Whole electrons as constraints: H₂NO⁺ as the N–O bond stretches, (4e, 4o)

The model geometry is planar C2v, with these bond lengths in Å: N–O 1.16; each N–H 1.06. Angle: H1–N–H2 119°. From there N–O is set to r = 1.16, 2.3, 2.9 and 3.7 Å, the pieces moving rigidly. At each point H is the Coulomb Hamiltonian of 4 electrons in the 4 active orbitals of a ¹A₁ CASSCF/def2-SVP solution, with 6 inner orbitals (4 a₁, 2 b₂) kept full. This finite model is defined by its integrals in double precision, and its lower bounds say nothing about the continuum.

The active orbitals are rotated to diagonalize their Löwdin population on one side of the bond, A (N, H1 and H2), assigned to A if that exceeds ½, and made natural within each side. At 3.7 Å, A has orbitals 1 and 2 of these (C2v labels):
1 (a₁): on N; N 2p 83%, N 2s 14%
2 (b₁): N 2pπ
3 (b₁): O 2pπ
4 (a₁): O 2p

E(r) is H's lowest singlet eigenvalue, in millihartree (mEh) from −130.059 hartree, and the stretching energy is E(3.7 Å) − E(1.16 Å). Do the density-matrix lower bounds share out fractions of an electron, and what does it buy to forbid that?

Energy bounds are rounded outwards (lower ones down, upper ones up). The gaps and percentages that follow come from the printed numbers.

⟨H⟩ is linear in the one- and two-electron density matrices (the moments), so its minimum under conditions that every state obeys is a lower bound, here certified in interval arithmetic. The minimizing moments are called the optimum. With annihilators a, occupations n = a†a and their total N, ⟨B†B⟩ ≥ 0 for any linear combination B of monomials aa (D), a†a† (Q) or a†a (G). For aaa (T1) or a†aa (T2), the three-electron terms cancel in ⟨B†B + BB†⟩ ≥ 0. The moments are spin-invariant, and obey the sum rules ⟨X(N − 4)⟩ = ⟨XS_z⟩ = 0 for X = 1 or a†a.

A count K, meaning a sum of occupations with integer coefficients, has integer eigenvalues, so ⟨(K − j)(K − j − 1)⟩ ≥ 0 for every whole j. This cut is linear in the moments. It says that if ⟨K⟩ has the fractional part f, then K's variance is at least f(1 − f), where G only asks for 0.

Full CI gives a numerically exact trial state Ψ, and a stretching energy of 192.139 mEh. Each lower bound below is followed by its gap to the trial energy, as a share of that. N_A counts the active electrons on A, and is listed by its mean and variance (rounded and uncertified). A ! marks a variance that no state could have.
r | E ≤ | N_A in Ψ | E ≥ by DQG | its N_A | E ≥ by DQG+T1+T2 | its N_A
1.16 Å | 0.404 | 1.965, 0.590 | −2.13 (1.3%) | 1.965, 0.574 | 0.349 (0.029%) | 1.965, 0.589
2.3 Å | 182.469 | 2.037, 0.060 | 176.49 (3.1%) | 2.070, 0.060 ! | 181.815 (0.34%) | 2.053, 0.058
2.9 Å | 191.350 | 2.006, 0.007 | 189.688 (0.86%) | 2.036, 0.009 ! | 191.094 (0.13%) | 2.023, 0.007 !
3.7 Å | 192.543 | 2.000, 0.000 | 191.487 (0.55%) | 2.044, 0.001 ! | 191.578 (0.50%) | 2.044, 0.000 !
So at 3.7 Å, DQG and DQG+T1+T2 share the charge between the sides as no state or mixture of states could.

At 3.7 Å, Ψ has the leading weights |1111⟩ 0.9997, |2110⟩ 0.0003 (digits are occupations), and the mean occupations 1.00, 1.00, 1.00, 1.00. The DQG optimum has 1.02, 1.02, 0.98, 0.98. A search over coefficients 0 and ±1 now adds, one at a time, cuts that are violated by over 0.001 (n with no arrow counts both spins). Each line describes the optimum under the cuts above it, only the first few are shown, and a sum marked ≈ was taken before rounding.

From DQG, where E ≥ 191.487:
K = N_A = n₁ + n₂ has the mean 1.024 + 1.020 ≈ 2.044 and, from its terms' variances and covariances, the variance 0.023 + 0.020 + 2(−0.021) ≈ 0.001, below 0.044×0.956 = 0.042 (in Ψ, 2.000 and 0.000). Imposing ⟨(K − 2)(K − 3)⟩ ≥ 0 gives E ≥ 192.505, with 96% of the gap closed.

From DQG+T1+T2, where E ≥ 191.578:
K = N_A = n₁ + n₂ has the mean 2.044 and the variance 0.000, below 0.044×0.956 = 0.042 (in Ψ, 2.000 and 0.000). Imposing ⟨(K − 2)(K − 3)⟩ ≥ 0 gives E ≥ 192.539, with 99.6% of the gap closed.

At 2.3 Å, the orbitals are 1 [on N, a₁], 2 [N 2pπ, b₁], 3 [O 2pπ, b₁] and 4 [O 2p, a₁], with the first 2 on A. Ψ has the leading weights |1111⟩ 0.937, |2110⟩ 0.047, |0112⟩ 0.011, |1201⟩ 0.0019, and the mean occupations 1.04, 1.00, 1.00, 0.96. The DQG optimum has 1.06, 1.01, 0.99, 0.94.

From DQG, where E ≥ 176.49:
K = N_A = n₁ + n₂ has the mean 2.0695 and the variance 0.0595, below 0.0695×0.9305 = 0.0647 (in Ψ, 2.0374 and 0.0599). Imposing ⟨(K − 2)(K − 3)⟩ ≥ 0 gives E ≥ 176.53, with 0.7% of the gap closed.

The lower bounds after a few rounds of such cuts, with the share of each gap that the cut for N_A alone closes, and that all of them close (– if the search found none violated by over 0.001, or there was no gap):
r | DQG and cuts | N_A alone | all cuts | DQG+T1+T2 and cuts | N_A alone | all cuts
1.16 Å | −2.13 (1.3%) | – | – | 0.349 (0.029%) | – | –
2.3 Å | 176.53 (3.1%) | 0.7% (E ≥ 176.53) | 0.7% | 181.815 (0.34%) | – | –
2.9 Å | 190.449 (0.47%) | 46% (E ≥ 190.449) | 46% | 191.257 (0.048%) | 64% (E ≥ 191.257) | 64%
3.7 Å | 192.505 (0.020%) | 96% (E ≥ 192.505) | 96% | 192.539 (0.0021%) | 99.6% (E ≥ 192.539) | 99.6%

At 3.7 Å, DQG with cuts (0.08 s, the whole search included) is tighter than DQG+T1+T2 without (0.07 s). In this orbital space the stretching energy is at least 191.487 − 0.404 = 191.083 mEh by DQG, and at least 192.539 − 0.404 = 192.135 by DQG+T1+T2 and cuts.